Two electrons in an oblate quantum dot

Two electrons in a trap with frequencies 1, 1 and 1.8 have the relative Hamiltonian H = p² + ¼[x² + y² + 3.24z²] + λ/r on ℝ³, in oscillator units, with λ = 2. E₁ ≤ E₂ ≤ … are its triplet levels that are even in z, with angular momentum 1 about that axis.

Bounds, including ρ, are rounded outwards (lower ones down, upper ones up). Gaps come from the printed numbers.

At λ = 0, the levels 1.8(i + ½) + (j + 1), with i even and j = 1, 3, …, begin with 2.9 at (0, 1), 4.9 at (0, 3), 6.5 at (2, 1), 6.9 at (0, 5) and 8.5 at (2, 3). The tangent 2/r ≥ 3/2.33 − r²/2.33³ takes 0.3162 off each squared trap frequency, leaving modes 1.7099 and 0.8269. So E₁ ≥ 3.796 from 1.2876 + 0.5 × 1.7099 + 2 × 0.8269 and E₂ ≥ 5.450 from 1.2876 + 0.5 × 1.7099 + 4 × 0.8269.

Trial functions are rᵏ Y(l, m = 1) exp(−0.325r²), with θ the angle from the z axis and |l| ≤ k ≤ D. H sends rᵏ to [l(l + 1) − k(k + 1)]rᵏ⁻² + λrᵏ⁻¹ + (1.3k + 1.95)rᵏ + (−0.1725 + 0.56 cos²θ)rᵏ⁺², and between l = 1, 3 and 5, cos²θ has diagonal 1/5, 7/15, 19/39 and couplings √(8/175) and √(40/693).

Levels rise with λ, and if Eₙ₊₁ ≥ ρ, a state with mean η < ρ and variance σ² proves Eₙ ≥ η − σ²/(ρ − η). So start from E₅ ≥ 8.5, and raise λ while the Ritz value of E₄ (D = 28) stays under that.
λ | Ritz values just below η | η − σ²/(ρ − η) | from here on
2 | 3.95, 5.83, 7.35 | 7.7469 − (6.4×10⁻¹⁴)/(8.5 − 7.7469) | E₄ ≥ 7.746

At λ = 2, take ρ = 7.746. On the lowest three Ritz vectors, each negative eigenvalue μ of H − ρ against (H − ρ)² gives one of Lehmann's lower bounds ρ + 1/μ, from E₃ down. E₁'s gap is relative to its Coulomb shift 1.05.
D | functions | E₃ | E₂ | E₁ | σ² for E₁ | gap | time
4 | 6 | [5.69, 7.64] | [3.96, 6.00] | [0.68, 3.97] | 0.063 | 313% | 8 ms
6 | 12 | [6.99, 7.38] | [5.781, 5.844] | [3.9499, 3.9514] | 0.0050 | 0.14% | 9 ms
8 | 20 | [7.307, 7.349] | [5.8205, 5.8267] | [3.950735, 3.950811] | 0.00028 | 0.0072% | 20 ms
12 | 42 | [7.34636, 7.34654] | [5.825293, 5.825321] | [3.95078419, 3.95078434] | 5.3×10⁻⁷ | 1.4×10⁻⁵% | 20 ms
16 | 72 | [7.34653292, 7.34653325] | [5.825317148, 5.825317215] | [3.950784303, 3.950784305] | 6.9×10⁻¹⁰ | 1.9×10⁻⁷% | 40 ms
For E₁ alone, ρ = 5.450 would have served too. E₁'s trial state has weights 0.9470, 0.0509, 0.0021 in l = 1, 3, 5, and under 0.0001 in each other l.